A moment bootstrap for the Hubbard model on the dice lattice at n = 2/3

Spin-½ electrons move on an infinite two-dimensional lattice with sites A, B and C in each cell. Each cell's bonds, with the far end's cell offset in brackets, are A–B, B–A(1,0), C–A(1,0), B–A(0,1), C–A(0,1), C–A(1,1). Coordination numbers are 6 for A, and 3 for B and C.

  H = −Σ_bonds t T_ij + Σ_sites U d_i,

with T_ij = Σ_σ (c†_iσ c_jσ + h.c.), n_i = n_i↑ + n_i↓ and d_i = n_i↑ n_i↓. Here t = 1 and U = 6. There are n = 2/3 electrons per site, or 2 per cell, and e is the ground-state energy per site. Which families of operators raise the lower bound on e most?

Bounds on e are rounded outwards (lower ones down, upper ones up). Gaps and percentages come from the rounded bounds.

For any operators O_a, the matrix ⟨O_a† O_b⟩ is positive semidefinite. The expectation values (moments) of a ground state averaged over the symmetries of H obey this. So the least energy of all symmetric moments that do, and that have the given density, is a lower bound, which a sum of squares certifies. Sites are named by position, so B10 is site B of cell (1,0). The equations of motion
  [c↑(A11), H] = −[c↑(C00) + c↑(B01) + c↑(C01) + c↑(B10) + c↑(C10) + c↑(B11)] + 6 n↓(A11) c↑(A11),
  [c↑(B00), H] = −[c↑(A00) + c↑(A01) + c↑(A10)] + 6 n↓(B00) c↑(B00)
suggest which O to try.

Positive density matrices on single bonds, kept throughout, give e ≥ −2.3203. At that optimum the amplitudes g = ⟨c†_i↑ c_j↑⟩ around site A have Σg² = 6 × 0.337² ≈ 0.681, above Pauli's limit ⟨n↑⟩(1 − ⟨n↑⟩) = 0.412 × 0.588 ≈ 0.242. Operators are taken from windows: those of radius 0 to 3, counted in bonds, around the sites A00 B00 hold 2, 9, 20 and 36 sites. Taking as O every c_i and c†_i in the largest window gives −1.4714. That optimum has Σg² = 6 × 0.186² ≈ 0.208. The site is empty, spin up, spin down or doubly occupied with probabilities 0.169, 0.412, 0.412 and 0.007, for which Cauchy–Schwarz allows 0.412(√0.169 + √0.007)² ≈ 0.101, so no state has these moments. Adding b_iσ = (2n_i,−σ − 1)c_iσ gives −1.1676. With windows of radius 0, 1, 2 and 3 this bound is −2.3203, −1.2475, −1.1829 and −1.1676.

Upper bounds come from trial states. Uncorrelated sites, filled at random so as to minimize just the on-site terms, have energy 0. A Hartree–Fock state (local spins up to 0.32, hardly any net spin) gives e ≤ −0.9276. Separate strips holding 5/6 of the bonds, in matrix-product states of bond dimension 120, give e ≤ −0.9361. A gap is the distance from a lower bound to −0.9361, relative to the energy 0.9361 gained over the uncorrelated sites.

Each round now tries every remaining family and keeps the best. One-site operators fill the window of radius 2, and the others that of radius 1, which has 10 bonds. Here a pair i, j is a bond; l is two bonds from i; ñ_i = n_i − 1; S is the spin. Adjoints and all spin components are included. The 4-site ρ is the density matrix of the sites B00 C00 A01 A10. A ground state also has ⟨[H, O]⟩ = 0, which is tried for number-conserving O of low degree whose equation needs no new moments. Trials above a size limit were skipped. Each entry is the rise of the rounded lower bound, in percent of the distance 0.2315 from −1.1676 to the upper bound, and 0 stands for anything under 0.05.
family | new moments at first | round 1 | round 2 | round 3 | round 4 | round 5
{n_i, n_i², S_i, c†_i c_j} | 158 | 0 | 0 | 0 | 0.1 | not tried
{c_i c_i, c_i c_j} | 54 | 0 | 0 | 0 | 0 | not tried
ñ_i c_j | 158 | 7.5 | 3.4 | 1.6 | kept | kept
S_i c_j | 178 | 15.7 | kept | kept | kept | kept
c†_i c_j c_j | 158 | 0.5 | 1.5 | 0.5 | 0.3 | not tried
{c†_i b_j, b†_i b_j} | 231 | 0 | 0 | 0 | 0 | not tried
S_i b_j | 178 | 7.7 | 0.6 | 0.7 | 0.5 | not tried
c_i c_l | 67 | 0 | 0 | 0 | 0 | not tried
ñ_i c_l | 318 | 0.6 | 0.2 | 0.3 | 0.9 | kept
S_i c_l | 385 | 6.5 | 4.4 | kept | kept | kept
4-site ρ | 288 | 0.1 | 1.6 | 0.5 | 0.2 | not tried
⟨[H, O]⟩ = 0 | 0 | 5.3 | 0.7 | 0.5 | 0.5 | 0.4
Once S_i c_j is in, the gain from 4-site ρ grows from 0.1% to 1.6%. Once S_i c_j is in, the gain from c†_i c_j c_j grows from 0.5% to 1.5%. Most of what S_i b_j offered in round 1 is also supplied by S_i c_j. Most of what ⟨[H, O]⟩ = 0 offered in round 1 is also supplied by S_i c_j.

In the ladder each row adds to those above it. The last columns are some uncertified means at one optimum. Sums and limits use their unrounded values.
added | moments | largest matrix | seconds for this solve alone | lower bound | gap | d_i on A | d_i on B and C | T_ij | S_i·S_j | Σg² | its Cauchy–Schwarz limit
bonds only | 14 | 4 | <0.1 | −2.3203 | 148% | 0.113 | 0.037 | 1.347 | −0.197 | 0.681 | 0.228
c_i | 41 | 36 | <0.1 | −1.4714 | 57% | 0.007 | 0.001 | 0.745 | −0.308 | 0.208 | 0.101
b_i | 106 | 72 | 0.1 | −1.1676 | 25% | 0.023 | 0.016 | 0.637 | −0.214 | 0.152 | 0.172
S_i c_j | 284 | 92 | 0.3 | −1.1312 | 21% | 0.053 | 0.016 | 0.651 | −0.072 | 0.159 | 0.202
S_i c_l | 777 | 128 | 2 | −1.1210 | 20% | 0.055 | 0.017 | 0.649 | −0.066 | 0.158 | 0.203
ñ_i c_j | 1049 | 148 | 3 | −1.1173 | 19% | 0.058 | 0.016 | 0.649 | −0.066 | 0.158 | 0.205
ñ_i c_l | 1564 | 184 | 10 | −1.1152 | 19% | 0.058 | 0.016 | 0.648 | −0.065 | 0.157 | 0.205
⟨[H, O]⟩ = 0 | 1564 | 184 | 11 | −1.1143 | 19% | 0.062 | 0.016 | 0.650 | −0.065 | 0.158 | 0.207
A spin with six neighbours has Σ_j S_i·S_j ≥ −2. In the row 'b_i', site A holds a spin with probability 0.630, which allows −1.260, yet the sum is −1.286. The later rows respect this to 0.01 at that site.

From the bound −1.1143 after round 5, leaving out c_i costs 0.2223; b_i costs 0.1815; S_i c_j costs 0.0175; S_i c_l costs 0.0069; ñ_i c_j costs 0.0048; ñ_i c_l costs 0.0018; ⟨[H, O]⟩ = 0 costs 0.0009.

The gap 0.1782 of the best bound splits among the terms of H by the difference of their uncertified means:
term | coefficient per site | mean in the bound | in the best trial state | part of the gap
d_i on A | 2 | 0.0615 | 0.0467 | −0.030
d_i on B and C | 4 | 0.0155 | 0.0149 | −0.002
T_ij | −2 | 0.6497 | 0.5446 | 0.210

Result: −1.1143 ≤ e ≤ −0.9361, a gap of 19%.